Exactly solvable pieces for the spin-1 Heisenberg model on the J₁–J₂ triangular lattice, J = (1, 1/2)

Spins 1 sit on the infinite J₁–J₂ triangular lattice. Its 2D cell has one site (A), and A(1,0) is A shifted by (1,0) cells. Each cell's six bonds form two symmetry classes:
class 1, J₁ = 1: A–A(1,0), A–A(0,1), A–A(1,−1) (first neighbours, making a connected net)
class 2, J₂ = 1/2: A–A(1,1), A–A(2,−1), A–A(1,−2) (second neighbours, making separate nets)
H = Σ J Sᵢ·Sⱼ counts each bond once, with ħ = 1. Bound the ground-state energy per site, e.

Decimal bounds are rounded outwards (lower ones down, upper ones up). Gaps and percentages come from the printed numbers.

Let cₖ be the mean of ⟨S·S⟩ over class k. The classes have 3 and 3 bonds per site, so e = 3c₁ + (3/2)c₂. An operator inequality on a small piece, averaged over its symmetry copies, constrains c₁ and c₂ in any state. Minimizing e under such constraints gives a lower bound. A piece's sites are numbered as listed, and a sum of spins shares its letter with its quantum number.

Single bonds allow −2 ≤ c₁, c₂ ≤ 1, so e ≥ −9, with the optimum c = (−2, −2).

Stars.
(a) On the six-arm star {A, A(1,0), A(−1,0), A(0,1), A(0,−1), A(1,−1), A(−1,1)}, K = S₂+…+S₇ and T = S₁+K give S₁·K = (1/2)T(T+1) − (1/2)K(K+1) − 1, with minimum −7 at (K, T) = (6, 5) (next −6 at (5, 4), then −5 at (4, 3)). Its six bonds of class 1 give 6c₁ ≥ −7, which the last optimum's −12 violates.
(b) On the twelve-arm star {A, A(1,0), A(−1,0), A(0,1), A(0,−1), A(1,1), A(1,−1), A(−1,1), A(−1,−1), A(2,−1), A(−2,1), A(1,−2), A(−1,2)}, K = S₂+…+S₁₃ and T = S₁+K give S₁·K = (1/2)T(T+1) − (1/2)K(K+1) − 1, with minimum −13 at (K, T) = (12, 11) (next −12 at (11, 10), then −11 at (10, 9)). Its six class-1 and six class-2 bonds give 6c₁ + 6c₂ ≥ −13, which the last optimum's −24 violates.
By (a) and (b), e = (1/4)(6c₁) + (1/4)(6c₁ + 6c₂) ≥ −7/4 − 13/4 = −5, now at c = (−7/6, −1).

Simplices.
(c) On the tetrahedron {A, A(1,0), A(0,−1), A(−1,1)}, T = S₁+S₂+S₃+S₄ gives S₁·S₂ + S₁·S₃ + S₁·S₄ + S₂·S₃ + S₂·S₄ + S₃·S₄ = (1/2)T(T+1) − 4, with minimum −4 at T = 0 (next −3 at 1, then −1 at 2). Its bonds 1–2, 1–3, 1–4 (class 1) and 2–3, 2–4, 3–4 (class 2) give 3c₁ + 3c₂ ≥ −4, which the last optimum's −13/2 violates.
(d) The tetrahedron {A, A(1,0), A(0,1), A(1,1)} has the levels of (c). Its bonds 1–2, 1–3, 2–3, 2–4, 3–4 (class 1) and 1–4 (class 2) give 5c₁ + c₂ ≥ −4, which the last optimum's −41/6 violates.
By (c) and (d), e = (3/8)(3c₁ + 3c₂) + (3/8)(5c₁ + c₂) ≥ −3/2 − 3/2 = −3, now at c = (−2/3, −2/3).

Complete multipartite pieces gain nothing, as c = (−2/3, −2/3) still satisfies all 9 inequalities kept for these pieces, which aren't listed here.

Pieces with weighted inner bonds.
(e) On the three-triangle windmill {A, A(1,1), A(2,−1), A(−1,−1), A(1,−2), A(−2,1), A(−1,2)}, K = S₂+S₃, L = S₄+S₅, M = S₆+S₇, N = K+L+M and T = S₁+N give 2S₁·N + S₆·S₇ + S₄·S₅ + S₂·S₃ = T(T+1) − N(N+1) + (1/2)M(M+1) + (1/2)L(L+1) + (1/2)K(K+1) − 8, with minimum −11 at (K, L, M, N, T) = (1, 1, 1, 3, 2), (1, 1, 2, 4, 3), (1, 2, 2, 5, 4) and (2, 2, 2, 6, 5) (next −10), up to swapping like groups of sites. Its nine bonds of class 2, counted with their weights, give 15c₂ ≥ −11, which the last optimum's −10 satisfies.
(f) On the 7-site piece {A, A(1,0), A(−1,0), A(0,1), A(0,−1), A(1,−1), A(−1,1)}, K = S₂+S₃, L = S₄+S₅, M = S₆+S₇, N = K+L+M and T = S₁+N give 2S₁·N + K·L + K·M + L·M = T(T+1) − (1/2)N(N+1) − (1/2)M(M+1) − (1/2)L(L+1) − (1/2)K(K+1) − 2, with minimum −12 at (K, L, M, N, T) = (2, 2, 2, 1, 0) and (2, 2, 2, 2, 1) (next −11 at (2, 2, 2, 3, 2)). Its twelve class-1 and six class-2 bonds, counted with their weights, give 18c₁ + 6c₂ ≥ −12, which the last optimum's −16 violates.
By (e) and (f), e = (1/30)(15c₂) + (1/6)(18c₁ + 6c₂) ≥ −11/30 − 2 = −71/30, now at c = (−19/45, −11/15).

Trial states give upper bounds.
Put A up, reversing with each step along the second axis. Then 2 of 3 and 2 of 3 bonds are antiparallel, so c = (−1/3, −1/3) and e ≤ −3/2 = −1.5.
On each antiparallel bond of class 1, with i up and j down, now apply exp(−2iθ SˣᵢSʸⱼ), and write s = sin θ, u = cos θ. These gates commute, and a partner of spin S shortens a site's mean spin by u^(2S). Summing 2S over a site's partners gives m = 8. With g = uᵐ⁻¹, a gated bond's ⟨S·S⟩ is multiplied by gᵢgⱼ + s(gᵢ + gⱼ), and any other's by u^(2S) for each partner that its ends don't share:
  c₁ = (1/3)u⁸ − (2/3)u¹⁴ − (4/3)su⁷
  c₂ = (1/3)u⁸ − (2/3)u¹⁶
At s = 0.12, c ≈ (−0.43984, −0.27908) and e ≤ −1.7381.

Each row keeps the pieces above it, except in the last column. Gaps run from the exact fractions above to the −1.7381 of the gated state, relative to its magnitude.
pieces added | inequalities kept for these pieces (the strongest for each left side) | e ≥ | gap | e ≥ from these and single bonds
single bonds | 4 | −9.0000 | 418% | −9.0000
stars | 7 | −5.0000 | 188% | −5.0000
simplices | 5 | −3.0000 | 73% | −3.0000
complete multipartite pieces | 9 | −3.0000 | 73% | −5.2500
pieces with weighted inner bonds | 263 | −2.3667 | 36% | −2.3667
The last column also rests on:
  8c₁ + 4c₂ ≥ −14, from equal weights on the complete bipartite graph of 2 + 6 sites {A, A(1,0), A(0,1), A(0,−1), A(1,1), A(1,−1), A(−1,1), A(2,−1)}
  for complete multipartite pieces, e = (3/8)(8c₁ + 4c₂) ≥ −21/4
Of the inequalities kept in all rows together, 277 aren't printed above, as no bound in the table needs them.

So −2.3667 ≤ e ≤ −1.7381. The gated state leaves slack 6.8138 in (e) and 2.4084 in (f). Multiplied by 1/30 and 1/6, that is 36% and 64% of the gap of 0.6286. With e ≤ −1.7381, single bonds and the lettered inequalities force −0.842 ≤ c₁ ≤ −0.212; −0.734 ≤ c₂ ≤ 0.524.

Varying J₂ alone also uses:
  15c₁ ≥ −11, from weights 2 (1–2, 1–3, 1–4, 1–5, 1–6, 1–7) and 1 (2–3, 4–5, 6–7) on the three-triangle windmill {A, A(1,0), A(0,1), A(−1,0), A(−1,1), A(0,−1), A(1,−1)}
  24c₁ + 6c₂ ≥ −15, from weights 3 (1–2, 1–3, 1–4, 1–5, 1–6, 1–7) and 1 (2–4, 2–5, 2–6, 2–7, 3–4, 3–5, 3–6, 3–7, 4–6, 4–7, 5–6, 5–7) on the 7-site piece {A, A(1,0), A(−1,0), A(0,1), A(0,−1), A(1,−1), A(−1,1)}
  30c₁ + 6c₂ ≥ −19, from weights 4 (1–2, 1–3, 1–4, 1–5, 1–6, 1–7) and 1 (2–4, 2–5, 2–6, 2–7, 3–4, 3–5, 3–6, 3–7, 4–6, 4–7, 5–6, 5–7) on the 7-site piece {A, A(1,0), A(−1,0), A(0,1), A(0,−1), A(1,−1), A(−1,1)}
The bound is then a broken line:
J₂ | optimal c | e ≥
0 to 1/5 | (−11/15, 1/2) | −11/5 + (3/2)J₂
1/5 to 1/4 | (−2/3, 1/6) | −2 + (1/2)J₂
1/4 to 1/3 | (−1/2, −1/2) | −3/2 − (3/2)J₂
1/3 to 2 | (−19/45, −11/15) | −19/15 − (11/5)J₂